Nucleation of superconductivity in a film in a stepped magnetic field

The linearized Ginzburg–Landau operator H = −∂²/∂x² + (−i∂/∂y − A(x))² acts in the continuum strip, with ∂ψ/∂x = 0 at x = 0 and ∂ψ/∂x = −½ψ at x = 3. The field B = A′ is 1 for 0 < x < 1.5 and 0.5 for 1.5 < x < 3, and A(0) = 0. Enclose E, the bottom of the spectrum.

Bounds are rounded outwards (lower ones down, upper ones up), and the least values of G and the parabolas' minima are rounded down. Gaps come from the printed numbers.

Here A = x and ½x + 0.75 in turn. For ψ = e^(iky)f(x), the potential for f is (A − k)², with lowest level E(k).

From above, take f = 12 + x − x² on 0 < x < 3.
x | ∫f² | ∫f′² | ∫Af² | ∫A²f²
0 to 1.5 | 17289/80 | 3/2 | 101601/640 | 699273/4480
1.5 to 3 | 9999/80 | 39/2 | 288819/1280 | 1848177/4480
The best k is ⟨A⟩ ≈ 1.1269, with energy 0.0616 + 1.6670 − 1.2699 + 0.0528 (the last from the boundary), so E ≤ 0.512.

At k = 1, for any continuous F, expanding ∫(f′ + Ff)² ≥ 0 bounds E(k) by the least of G = F′ − F² + (A − 1)².
x | F | G | least
0 to 0.25 | −0.16x | 0.84 − 2x + 0.9744x² | 0.400
0.25 to 0.5 | −0.08 + 0.16x | 1.1536 − 1.9744x + 0.9744x² | 0.410
0.5 to 0.75 | −0.18 + 0.36x | 1.3276 − 1.8704x + 0.8704x² | 0.414
0.75 to 1 | −0.24 + 0.44x | 1.3824 − 1.7888x + 0.8064x² | 0.400
1 to 1.25 | −0.24 + 0.44x | 1.3824 − 1.7888x + 0.8064x² | 0.390
1.25 to 1.5 | −0.24 + 0.44x | 1.3824 − 1.7888x + 0.8064x² | 0.406
1.5 to 1.75 | −0.06 + 0.32x | 0.3789 − 0.2116x + 0.1476x² | 0.393
1.75 to 2 | 0.01 + 0.28x | 0.3424 − 0.2556x + 0.1716x² | 0.420
2 to 2.25 | 0.25 + 0.16x | 0.16 − 0.33x + 0.2244x² | 0.397
2.25 to 2.5 | 0.61 | −0.3096 − 0.25x + 0.25x² | 0.393
2.5 to 2.75 | 1.11 − 0.2x | −1.3696 + 0.194x + 0.21x² | 0.427
2.75 to 3 | 2.1 − 0.56x | −4.9075 + 2.102x − 0.0636x² | 0.392
The boundary terms have the right sign, as F(0) = 0 ≥ 0 and F(3) = 0.42 ≤ 0.5, so E(1) ≥ 0.390, against an uncertified estimate of 0.496.

A ranges from 0 to 2.25, and beyond those k the potential only rises. In between, E(k) − k² is a minimum of functions linear in k, so it's concave and lies above its chords. Fine step potentials bound E(k) at each node:
k | E(k) ≥ | parabola below E back to the last node (rounded) | its minimum
0 | 0.978 | – | –
0.8 | 0.507 | k² − 1.3888k + 0.9780 | 0.495 at 0.69
0.92 | 0.497 | k² − 1.8033k + 1.3097 | 0.496 at 0.90
0.97 | 0.496 | k² − 1.9100k + 1.4078 | 0.495 at 0.955
1.03 | 0.496 | k² − 2.0000k + 1.4951 | 0.495 at 1.000
1.1 | 0.497 | k² − 2.1157k + 1.6143 | 0.495 at 1.058
1.17 | 0.500 | k² − 2.2271k + 1.7369 | 0.496 at 1.114
1.3 | 0.507 | k² − 2.4162k + 1.9580 | 0.498 at 1.21
1.5 | 0.526 | k² − 2.7050k + 2.3335 | 0.504 at 1.35
2.25 | 0.877 | k² − 3.2820k + 3.1990 | 0.506 at 1.64
The weakest stretch, 0.97 to 1.03, gives E ≥ 0.495.

Finite elements at k = 1.011 give E ≤ 0.495996. Adding nodes where the bound is weakest, with each E(k) bounded to five places:
nodes | weakest k | lower | gap/max abs(B) | seconds
2 | 1.15 | −0.34 | 0.84 | 0.08
4 | 0.77 | 0.38 | 0.12 | 0.1
7 | 1.17 | 0.4918 | 0.0042 | 0.2
11 | 1.06 | 0.49535 | 6.5e-4 | 0.3
14 | 1.01 | 0.495900 | 9.6e-5 | 0.4
With 14 nodes, the parabolas stay above the unrounded upper bound outside [0.991, 1.06], so any minimizing k lies there.

At k = 1.011, ⟨x⟩ ≈ 1.08, ⟨(A − k)²⟩ ≈ 0.355 and E″ ≈ 0.40, and the regions hold 0.7264 and 0.2736 of the state (uncertified). The commutator bound H ≥ B ≥ 0.5 is false here, as it omits a boundary term.